21 particles with the logarithmic repulsion −ln r in a periodic 2D cell

21 identical classical particles lie in a periodic cell of area 21, which is a 1 : 2 rectangle. They and their images interact by v(r) = −ln r, in a uniform neutralizing background. Enclose e₀, the least value of the energy per particle e.

Bounds, including those on the frustration, are rounded outwards (lower ones down, upper ones up). Gaps come from the printed bounds.

The edges are 3.24, 6.481, and the wave exp(2πik·x) with indices (n₁ n₂) has k² = q/42, where q = 4n₁² + n₂². Take Ewald's split v = s + w with s = ½E₁(πr²), and let a hat denote the Fourier transform. Then e = b + ½ Σ s(r) + ½ Σ m ŵ(k). The first sum is over a particle's partners and images, averaged over particles, and the second over k ≠ 0, with m = |Σ exp(2πik·x)|²/441. The constant is b = [−ŝ(0) − w(0)]/2 = −0.6804864. Both sums are nonnegative, so e₀ ≥ −0.6805.

A Bravais lattice fits if its reciprocal basis has integer indices with determinant ±21. The best found are:
basis | q | first three r (partners) | ½ Σ s | ½ Σ m ŵ | e, at most
(3 3) (0 7) | 45, 49 | 1.035 (2), 1.08 (2), 1.113 (2) | 0.0091226 | 0.0112536 | −0.660110
(3 2) (0 7) | 40, 49 | 0.976 (2), 1.08 (2), 1.205 (2) | 0.010405 | 0.013032 | −0.65704
(2 −5) (3 3) | 41, 45 | 0.988 (2), 1.035 (2), 1.272 (2) | 0.01065 | 0.01336 | −0.65647
(1 6) (3 −3) | 40, 45 | 0.976 (2), 1.035 (2), 1.318 (2) | 0.01109 | 0.01395 | −0.65544
None of 304 numerical descents beats the first.

Following Delsarte and Yudin, move a function g(x) = Σ g_k cos(2πk·x)/21 from the first sum to the second. Both stay nonnegative if g lies below s summed over images and g_k ≥ −ŵ(k), and the bound rises by [g₀ − g(0)]/2. Linear programs find g, and Taylor bounds on boxes prove the inequality. Gaps are relative to the 0.0204 between b and the upper bound. Unused waves have g_k = 0, so their ½ Σ m ŵ is dropped, which is listed for the best trial on the same scale. The relaxed (dual) optimum can give an unused wave an impossible m ≤ −0.002, and the first with k² < 5.5 is named.
q up to | waves | lower bound | gap | dropped | violated | seconds
13 | 20 | −0.6781 | 88% | 55% | m(0 4) = −0.68 | 0.1
25 | 42 | −0.6731 | 64% | 55% | m(1 5) = −0.33 | 0.2
45 | 74 | −0.66774 | 37% | 30% | m(2 7) = −0.088 | 0.3
89 | 142 | −0.660366 | 1.3% | under 0.1% | m(2 9) = −0.0086 | 0.6 (second of two passes)
137 | 216 | −0.660216 | 0.52% | under 0.1% | m(6 2) = −0.0041 | 3.7
208 | 334 | −0.660208 | 0.48% | under 0.1% | m(1 15) = −0.0020 | 1.8
So −0.660208 ≤ e₀ ≤ −0.660110.

Some waves of the best certificate, with m averaged over those related by symmetry (uncertified; 0 means zero within the solvers' tolerance):
indices | number | q | k | ŵ | ŵ + g_k | m, relaxed | m, trial
(0 1) | 2 | 1 | 0.154 | 6.20 | 6.20 | 0 | 0
(0 2) | 2 | 4 | 0.309 | 1.24 | 1.23 | 0 | 0
(1 0) | 2 | 4 | 0.309 | 1.24 | 1.23 | 0 | 0
(1 5) | 4 | 29 | 0.831 | 0.0263 | 0.0107 | 0 | 0
(2 4) | 4 | 32 | 0.873 | 0.0191 | 0.00639 | 0 | 0
(0 6) | 2 | 36 | 0.926 | 0.0126 | 0.00082 | 0 | 0
(3 0) | 2 | 36 | 0.926 | 0.0126 | 0.00022 | 0 | 0
(3 1) | 4 | 37 | 0.939 | 0.0113 | 2.8×10⁻⁵ | 0 | 0
(1 6) | 4 | 40 | 0.976 | 0.00839 | 0 | 0.0038 | 0
(3 2) | 4 | 40 | 0.976 | 0.00839 | 0 | 0.0019 | 0
(2 5) | 4 | 41 | 0.988 | 0.00759 | 0 | 0.0034 | 0
(3 3) | 4 | 45 | 1.035 | 0.00513 | 0 | 0.47 | 0.50
(0 7) | 2 | 49 | 1.080 | 0.00349 | 0 | 0.98 | 1
(2 6) | 4 | 52 | 1.113 | 0.00263 | 7.6×10⁻⁵ | 0 | 0
(3 4) | 4 | 52 | 1.113 | 0.00263 | 0 | 0.53 | 0.50
(1 7) | 4 | 53 | 1.123 | 0.00239 | 0 | 0.0016 | 0
(3 5) | 4 | 61 | 1.205 | 0.00114 | 0.0010 | 0 | 0
(0 8) | 2 | 64 | 1.234 | 0.000871 | 0.00011 | 0 | 0
(4 0) | 2 | 64 | 1.234 | 0.000871 | 0 | 0.0041 | 0
(2 7) | 4 | 65 | 1.244 | 0.000795 | 0.00216 | 0 | 0
Over all waves, and from unrounded values, the trial's ½ Σ (ŵ + g_k) m is under 1% of the gap, and its pairs' s − g is the rest.

The infinite triangular crystal has e = −0.660559. This cell provably frustrates it, by between 0.00035 and 0.00045 per particle.